Building the Kantorovich potential of three electrons on 10 sites of a simple cubic lattice

A finite lattice model has three electrons, at most one per site. The sites are A (1,0,0), B (2,0,0), C (1,1,0), D (0,0,1), E (1,0,1), F (2,0,1), G (2,1,1), H (0,0,2), J (1,0,2), K (2,0,2). The Coulomb pair energy 60/r is rounded to w = 60, 42, 35, 30, 27, 24, 21 at squared distances r² = 1, 2, 3, 4, 5, 6, 8. The mean occupations are ρ = A 0.15, B 0.15, C 0.15, D 0.4, E 0.3, F 0.15, G 0.15, H 0.95, J 0.4, K 0.2. A plan is a mixture of configurations (lists of occupied sites) with these means, and V is the least mean repulsion of any plan. No quantum state with these occupations has less.

The pair energies are
   B  C  D  E  F  G  H  J  K
A 60 60 42 60 42 35 27 30 27
B    42 27 42 60 42 21 27 30
C       35 42 35 42 24 27 24
D          60 30 27 60 42 27
E             60 42 42 60 42
F                60 27 42 60
G                   24 35 42
H                      60 30
J                         60

Given any potential u on the sites, call a configuration's repulsion minus its sum of u its net energy. If c is the lowest of the 120 net energies, averaging gives V ≥ c + Σ u_i ρ_i. Start from the Hartree potential Σ_{j≠i} w_ij ρ_j, rounded: u = A 107, B 91, C 92, D 121, E 133, F 114, G 95, H 85, J 128, K 103. The lowest is DFJ, with c = 114 − 121 − 114 − 128 = −249, so V ≥ −249 + 315.7 = 66.7.

If every lowest configuration has at most k electrons in a set S, but ρ(S) > k, raising u on S by δ gains δ(ρ(S) − k), until a fuller configuration ties. Each step scans many sets for an S with a large gain. It lists the configurations that are lowest, then one that ties with them soonest and its present net energy.
1. S = H has ρ = 0.95 but gets none from DFJ. AHK has 1 there, at 84 − 107 − 85 − 103 = −211, so δ = 38. Now u = (107, 91, 92, 121, 133, 114, 95, 123, 128, 103), c = −249, V ≥ 102.8.
2. S = BCDGH has ρ = 1.8 but gets 1 from AHK, DFJ. BDJ has 2 there, at 96 − 91 − 121 − 128 = −244, so δ = 5. Now u = (107, 96, 97, 126, 133, 114, 100, 128, 128, 103), c = −254, V ≥ 106.8.
3. S = HJ has ρ = 1.35 but gets 1 from AHK, BDJ, DFJ. AHJ has 2 there, at 117 − 107 − 128 − 128 = −246, so δ = 8. Now u = (107, 96, 97, 126, 133, 114, 100, 136, 136, 103), c = −262, V ≥ 109.6.
4. S = CDEHJK has ρ = 2.4 but gets 2 from AHJ, AHK, BDJ, DFJ. CEH has 3 there, at 108 − 97 − 133 − 136 = −258, so δ = 4. Now u = (107, 96, 101, 130, 137, 114, 100, 140, 140, 107), c = −270, V ≥ 111.2.
5. S = DH has ρ = 1.35 but gets 1 from AHJ, AHK, BDJ, CEH, CHJ, CHK, DFJ, EHK. DFH has 2 there, at 117 − 130 − 114 − 140 = −267, so δ = 3. Now u = (107, 96, 101, 133, 137, 114, 100, 143, 140, 107), c = −273, V ≥ 112.25.
6. S = DEHJ has ρ = 2.05 but gets at most 2 from AHJ, AHK, BDJ, CEH, CHJ, CHK, DFH, DFJ, EHK. EHJ has 3 there, at 162 − 137 − 143 − 140 = −258, so δ = 15. Now u = (107, 96, 101, 148, 152, 114, 100, 158, 155, 107), c = −303, V ≥ 113.
7. S = ABCDGHK has ρ = 2.15 but gets at most 2 from AHJ, BDJ, CEH, CHJ, DFH, DFJ, EHJ, EHK. DHK has 3 there, at 117 − 148 − 158 − 107 = −296, so δ = 7. Now u = (114, 103, 108, 155, 152, 114, 107, 165, 155, 114), c = −317, V ≥ 114.05.
8. S = BGH has ρ = 1.25 but gets 1 from AHJ, BDJ, CEH, CHJ, DFH, DHK, EHK. DGH has 2 there, at 111 − 155 − 107 − 165 = −316, so δ = 1. Now u = (114, 104, 108, 155, 152, 114, 108, 166, 155, 114), c = −318, V ≥ 114.3.
9. S = DEHJ has ρ = 2.05 but gets 2 from AHJ, BDJ, CEH, CHJ, DFH, DGH, DHK, EGH, EHK. DHJ has 3 there, at 162 − 155 − 166 − 155 = −314, so δ = 4. Now u = (114, 104, 108, 159, 156, 114, 108, 170, 159, 114), c = −326, V ≥ 114.5.
10. S = BH has ρ = 1.1 but gets 1 from AHJ, BDJ, CEH, CHJ, DFH, DGH, DHJ, DHK, EGH, EHK. BDH has 2 there, at 108 − 104 − 159 − 170 = −325, so δ = 1. Now u = (114, 105, 108, 159, 156, 114, 108, 171, 159, 114), c = −327, V ≥ 114.6.

The lowest configurations can now be mixed into ρ, and such a plan attains the bound:
probability | configuration | repulsion | sum of u
0.15 | AHJ | 27 + 30 + 60 = 117 | 444
0.15 | CHJ | 24 + 27 + 60 = 111 | 438
0.15 | DFH | 30 + 60 + 27 = 117 | 444
0.15 | EGH | 42 + 42 + 24 = 108 | 435
0.15 | EHK | 42 + 42 + 30 = 114 | 441
0.1 | BDH | 27 + 21 + 60 = 108 | 435
0.05 | BDJ | 27 + 27 + 42 = 96 | 423
0.05 | DHJ | 60 + 42 + 60 = 162 | 489
0.05 | DHK | 60 + 27 + 30 = 117 | 444
Hence V = 0.15·117 + 0.15·111 + 0.15·117 + 0.15·108 + 0.15·114 + 0.1·108 + 0.05·96 + 0.05·162 + 0.05·117 = 114.6, which is 43.43 below the mean field, Σ_{i<j} w_ij ρ_i ρ_j ≈ 158.03. Relative to that 43.43, the gap was 110% initially, 18% after step 2, 5.4% after step 5, 0.69% after step 8 and 0.23% after step 9.

An error in the potential leaves the bound valid, at this price:
change | a lowest configuration | change in c | change in Σ u_i ρ_i | loss
u_H + 5 | AHJ | −5 | 4.75 | 0.25
u_H − 5 | BDJ | 0 | −4.75 | 4.75
u_J + 5 | AHJ | −5 | 2 | 3
u_J − 5 | BDH | 0 | −2 | 2
u_K + 5 | DHK | −5 | 1 | 4
u_K − 5 | AHJ | 0 | −1 | 1
u_B + 5 | BDH | −5 | 0.75 | 4.25
u_B − 5 | AHJ | 0 | −0.75 | 0.75